The scattering parameter of the exponential potential in the p wave, bounded by its Born series

In the continuum in three dimensions, H = −∇² + g v(r) (ħ = 1, mass ½), with v(r) = e^(−r). At zero energy and ℓ = 1 the radial function R approaches r − a/r². How tightly do N Born terms confine a at g = −6.4 and g = 80, and what changes with ℓ = 2?

Bounds are rounded outwards (lower ones down, upper ones up), as is the limit on the eigenvalues x, but coefficients in formulas go to the nearest. Percentages, except shares of μ, come from the printed numbers.

In the Born series a = m₀g − m₁g² + m₂g³ − …, each order inserts v and the zero-energy Green function min(r, s)/(3 max(r, s)²) once more. Piecewise Taylor polynomials enclose these nested integrals in 0.4 s:

m₀ = ∫ r⁴ v dr/3 = 8
m₁ ≈ 0.5833333, m₂ ≈ 0.06854377, m₃ ≈ 0.009103277, m₄ ≈ 0.001259344, m₅ ≈ 0.0001768771, m₆ ≈ 0.00002499062

These are moments of a positive measure μ on the eigenvalues x of the Birman–Schwinger kernel K = √v (−∇²)⁻¹ √v, and a = ∫ g dμ/(1 + gx). Here Tr K = 1/3 ≈ 0.33333 and Tr K³ ≈ 0.0031049, which exceeds each x³, so 0 < x < 1/6.8. For g > −6.8, Jensen's inequality for dμ shows that 8.00000g/(1 + 0.0729167g) is below a for repulsion and above it for attraction. For x dμ it gives a ≤ 8.00000g − 0.583333g²/(1 + 0.117504g). For (1 − 6.8x)dμ, whose mean is (m₁ − 6.8m₂)/(m₀ − 6.8m₁) ≈ 0.0290667, it gives a ≥ 5.02692g/(1 + 0.0290667g) + 2.97308g/(1 + 5g/34). With m₀m₂ − m₁² ≈ 0.20807, m₀m₃ − m₁m₂ ≈ 0.032842 and m₁m₃ − m₂² ≈ 0.00061200, the two-point Gauss rule sharpens the first formula to (8.00000g + 0.679395g²)/(1 + 0.157841g + 0.00294127g²). Decimals are shown rounded, while these formulas, the Born sums and the bounds use unrounded ones. The tables use such rules for N moments, fixing nodes at the ends of the range as needed (Radau, Lobatto), and gaps are relative to a as found by direct integration.

At g = −6.4 the sector has no bound state, since 6.4 < 6.8:
N | Born sum | lower | upper | gap
1 | −51.20 | −871 | −51 | 324%
2 | −75.09 | −458 | −95 | 143%
3 | −93.06 | −363 | −147 | 85%
4 | −108.3 | −337 | −211 | 50%
5 | −121.9 | −319 | −243.6 | 30%
6 | −134.0 | −295 | −251.9 | 17%
7 | −145.0 | −265 | −252.97 | 4.8%
Direct integration (uncertified) gives −253.09, so the four-term sum misses by 57% and the Gauss rule by 17%.

At g = 80 the series diverges, its radius being below m₀/m₁ ≈ 13.71:
N | Born sum | lower | upper | gap
1 | 640.0 | 50 | 640 | 324%
2 | −3093 | 93 | 348 | 140%
3 | 32000 | 139 | 282 | 79%
4 | −340900 | 153 | 223 | 38%
5 | 3786000 | 163 | 201 | 21%
6 | −4.258×10⁷ | 176.2 | 196 | 11%
7 | 4.815×10⁸ | 177.3 | 184.7 | 4.1%
Direct integration (uncertified) gives 181.9, so the upper bound has 59% of the slack at N = 4.

With ℓ = 2, R approaches r² − a/r³:
m₀ = ∫ r⁶ v dr/5 = 144
m₁ ≈ 2.025000, m₂ ≈ 0.07431613, m₃ ≈ 0.003645458
Now Tr K = 1/5 = 0.2 and Tr K² ≈ 0.0057871, so 0 < x < 1/13.1. For g > −13.1, 133.076g/(1 + 0.00895068g) + 10.9238g/(1 + 10g/131) ≤ a ≤ 144.000g − 2.02500g²/(1 + 0.0366993g). At g = −6.4 that is −1040.2 ≤ a ≤ −1030.0, around the integrated −1033.60, a gap of 0.99% instead of 85%. The Gauss rule (144.000g + 6.14383g²)/(1 + 0.0567280g + 0.000281654g²) gives a ≤ −1033.11. Numerically, the largest x is 1/16.31 instead of 1/7.049, and its share of μ 8.8% instead of 38%.

Where the rounded working above lands on a short decimal, the bound is taken one unit further out, to allow for the digits not shown.